Bounding H² instead of H: the Majorana–Hubbard model on an open chain of six sites

The γᵢ are Hermitian, with γᵢγⱼ + γⱼγᵢ = 2δᵢⱼ, and act on 8 states, of both fermion parities. A string is a Hermitian product such as iγ₁γ₂, and squares to 1. Enclose the lowest eigenvalue E₀ of
  (a) H = 2iγ₁γ₂ + 2iγ₂γ₃ + 2iγ₃γ₄ + 2iγ₄γ₅ + 2iγ₅γ₆ + γ₁γ₂γ₃γ₄ + γ₂γ₃γ₄γ₅
  (b) H = iγ₁γ₂ + iγ₂γ₃ − iγ₃γ₄ + iγ₄γ₅ + iγ₅γ₆ − 2γ₁γ₂γ₃γ₄ + 2γ₂γ₃γ₄γ₅

Bounds are rounded outwards (lower ones down, upper ones up). Percentages come from the rounded numbers as printed.

(a) A sum Σ aP of mutually anticommuting strings squares to Σ a², so it is at least −√(Σ a²). Splitting the terms into such groups,
  2iγ₁γ₂ + 2iγ₂γ₃ ≥ −√(4 + 4) = −2√2
  2iγ₃γ₄ + 2iγ₄γ₅ ≥ −√(4 + 4) = −2√2
  γ₂γ₃γ₄γ₅ + 2iγ₅γ₆ ≥ −√(1 + 4) = −√5
  γ₁γ₂γ₃γ₄ ≥ −1
and E₀ ≥ −1 − 4√2 − √5 ≥ −8.8930.

In H², only commuting pairs leave cross terms:
  2(2iγ₁γ₂)(2iγ₃γ₄) = −8γ₁γ₂γ₃γ₄
  2(2iγ₁γ₂)(2iγ₄γ₅) = −8γ₁γ₂γ₄γ₅
  2(2iγ₁γ₂)(2iγ₅γ₆) = −8γ₁γ₂γ₅γ₆
  2(2iγ₁γ₂)(γ₁γ₂γ₃γ₄) = −4iγ₃γ₄
  2(2iγ₂γ₃)(2iγ₄γ₅) = −8γ₂γ₃γ₄γ₅
  2(2iγ₂γ₃)(2iγ₅γ₆) = −8γ₂γ₃γ₅γ₆
  2(2iγ₂γ₃)(γ₁γ₂γ₃γ₄) = −4iγ₁γ₄
  2(2iγ₂γ₃)(γ₂γ₃γ₄γ₅) = −4iγ₄γ₅
  2(2iγ₃γ₄)(2iγ₅γ₆) = −8γ₃γ₄γ₅γ₆
  2(2iγ₃γ₄)(γ₁γ₂γ₃γ₄) = −4iγ₁γ₂
  2(2iγ₃γ₄)(γ₂γ₃γ₄γ₅) = −4iγ₂γ₅
  2(2iγ₄γ₅)(γ₂γ₃γ₄γ₅) = −4iγ₂γ₃
  2(2iγ₅γ₆)(γ₁γ₂γ₃γ₄) = 4iγ₁γ₂γ₃γ₄γ₅γ₆
So H² = 22 − 8γ₁γ₂γ₃γ₄ − 8γ₁γ₂γ₄γ₅ − 8γ₁γ₂γ₅γ₆ − 4iγ₃γ₄ − 8γ₂γ₃γ₄γ₅ − 8γ₂γ₃γ₅γ₆ − 4iγ₁γ₄ − 4iγ₄γ₅ − 8γ₃γ₄γ₅γ₆ − 4iγ₁γ₂ − 4iγ₂γ₅ − 4iγ₂γ₃ + 4iγ₁γ₂γ₃γ₄γ₅γ₆.

Grouping again,
  −4iγ₂γ₃ − 4iγ₂γ₅ − 8γ₃γ₄γ₅γ₆ ≤ √(16 + 16 + 64) = 4√6
  −4iγ₁γ₄ − 4iγ₃γ₄ ≤ √(16 + 16) = 4√2
  −8γ₁γ₂γ₃γ₄ − 8γ₁γ₂γ₄γ₅ − 8γ₂γ₃γ₄γ₅ ≤ √(64 + 64 + 64) = 8√3
  −4iγ₄γ₅ − 8γ₁γ₂γ₅γ₆ − 8γ₂γ₃γ₅γ₆ ≤ √(16 + 64 + 64) = 12
  −4iγ₁γ₂ + 4iγ₁γ₂γ₃γ₄γ₅γ₆ ≤ 8 (term by term)
Thus H² ≤ 42 + 4√2 + 8√3 + 4√6 and E₀ ≥ −8.4446.

For an upper bound, start from the state with iγ₁γ₂ = iγ₃γ₄ = iγ₅γ₆ = −1. With c = cos θ and s = sin θ, U = exp(iθG/2) has U†PU = cP + i·sPG if P anticommutes with G. Apply U in turn for
  G = iγ₂γ₄, c₁ = 15/17, s₁ = 8/17
  G = iγ₄γ₆, c₂ = 15/17, s₂ = 8/17
  G = γ₁γ₃γ₄γ₅, c₃ = 40/41, s₃ = −9/41
Only products of the fixed strings have nonzero means in the starting state, so ⟨iγ₁γ₂⟩ = −c₁c₃ − s₁s₂s₃ = −9624/11849, ⟨iγ₂γ₃⟩ = −s₁c₃ + c₁s₂s₃ = −6520/11849, ⟨iγ₃γ₄⟩ = −c₁c₂ = −225/289, ⟨iγ₄γ₅⟩ = −s₂ = −8/17, ⟨iγ₅γ₆⟩ = ⟨γ₁γ₂γ₃γ₄⟩ = −c₂c₃ = −600/697, ⟨γ₂γ₃γ₄γ₅⟩ = −s₁s₂c₃ + c₁s₃ = −4855/11849. This gives ⟨H⟩ = 2·(−9624/11849) + 2·(−6520/11849) + 2·(−225/289) + 2·(−8/17) + 2·(−600/697) − 600/697 − 4855/11849 ≤ −8.2154.

Hence −8.4446 ≤ E₀ ≤ −8.2154, a gap of 2.8% of the trial energy's depth below the spectrum's mean (at 0). Numerically (uncertified) E₀ ≈ −8.2170, so the lower bound has over 99% of the slack.

(b) Grouping the terms,
  iγ₂γ₃ − iγ₃γ₄ ≥ −√(1 + 1) = −√2
  −2γ₁γ₂γ₃γ₄ + 2γ₂γ₃γ₄γ₅ ≥ −√(4 + 4) = −2√2
  iγ₄γ₅ + iγ₅γ₆ ≥ −√(1 + 1) = −√2
  iγ₁γ₂ ≥ −1
and E₀ ≥ −1 − 4√2 ≥ −6.6569.

The cross terms are
  2(iγ₁γ₂)(−iγ₃γ₄) = 2γ₁γ₂γ₃γ₄
  2(iγ₁γ₂)(iγ₄γ₅) = −2γ₁γ₂γ₄γ₅
  2(iγ₁γ₂)(iγ₅γ₆) = −2γ₁γ₂γ₅γ₆
  2(iγ₁γ₂)(−2γ₁γ₂γ₃γ₄) = 4iγ₃γ₄
  2(iγ₂γ₃)(iγ₄γ₅) = −2γ₂γ₃γ₄γ₅
  2(iγ₂γ₃)(iγ₅γ₆) = −2γ₂γ₃γ₅γ₆
  2(iγ₂γ₃)(−2γ₁γ₂γ₃γ₄) = 4iγ₁γ₄
  2(iγ₂γ₃)(2γ₂γ₃γ₄γ₅) = −4iγ₄γ₅
  2(−iγ₃γ₄)(iγ₅γ₆) = 2γ₃γ₄γ₅γ₆
  2(−iγ₃γ₄)(−2γ₁γ₂γ₃γ₄) = −4iγ₁γ₂
  2(−iγ₃γ₄)(2γ₂γ₃γ₄γ₅) = 4iγ₂γ₅
  2(iγ₄γ₅)(2γ₂γ₃γ₄γ₅) = −4iγ₂γ₃
  2(iγ₅γ₆)(−2γ₁γ₂γ₃γ₄) = −4iγ₁γ₂γ₃γ₄γ₅γ₆
So H² = 13 + 2γ₁γ₂γ₃γ₄ − 2γ₁γ₂γ₄γ₅ − 2γ₁γ₂γ₅γ₆ + 4iγ₃γ₄ − 2γ₂γ₃γ₄γ₅ − 2γ₂γ₃γ₅γ₆ + 4iγ₁γ₄ − 4iγ₄γ₅ + 2γ₃γ₄γ₅γ₆ − 4iγ₁γ₂ + 4iγ₂γ₅ − 4iγ₂γ₃ − 4iγ₁γ₂γ₃γ₄γ₅γ₆.

Grouping again,
  −4iγ₁γ₂ − 4iγ₂γ₃ + 4iγ₂γ₅ ≤ √(16 + 16 + 16) = 4√3
  4iγ₁γ₄ + 4iγ₃γ₄ − 4iγ₄γ₅ ≤ √(16 + 16 + 16) = 4√3
  −2γ₁γ₂γ₄γ₅ − 2γ₁γ₂γ₅γ₆ ≤ √(4 + 4) = 2√2
  −2γ₂γ₃γ₄γ₅ − 2γ₂γ₃γ₅γ₆ + 2γ₃γ₄γ₅γ₆ ≤ √(4 + 4 + 4) = 2√3
  2γ₁γ₂γ₃γ₄ − 4iγ₁γ₂γ₃γ₄γ₅γ₆ ≤ 6 (term by term)
Thus H² ≤ 19 + 2√2 + 10√3 and E₀ ≥ −6.257.

For an upper bound, start from the state with iγ₁γ₂ = iγ₅γ₆ = −1, iγ₃γ₄ = 1. Apply U in turn for
  G = γ₂γ₃γ₄γ₆, c₁ = 15/17, s₁ = 8/17
  G = iγ₂γ₄, c₂ = 4/5, s₂ = −3/5
  G = iγ₄γ₆, c₃ = 40/41, s₃ = 9/41
Then ⟨iγ₁γ₂⟩ = −c₁c₂ = −12/17, ⟨iγ₂γ₃⟩ = s₂ = −3/5, ⟨iγ₃γ₄⟩ = c₂c₃ = 32/41, ⟨iγ₄γ₅⟩ = s₁s₂c₃ − c₁s₃ = −327/697, ⟨iγ₅γ₆⟩ = −c₁c₃ − s₁s₂s₃ = −2784/3485, ⟨γ₁γ₂γ₃γ₄⟩ = c₁c₃ + s₁s₂s₃ = 2784/3485, ⟨γ₂γ₃γ₄γ₅⟩ = −s₁c₃ + c₁s₂s₃ = −401/697. This gives ⟨H⟩ = −12/17 − 3/5 − 32/41 − 327/697 − 2784/3485 − 2·(2784/3485) + 2·(−401/697) ≤ −6.1027.

Hence −6.257 ≤ E₀ ≤ −6.1027, a gap of 2.5% of the trial energy's depth below the spectrum's mean (at 0). Numerically E₀ ≈ −6.1078, so the lower bound has 97% of the slack.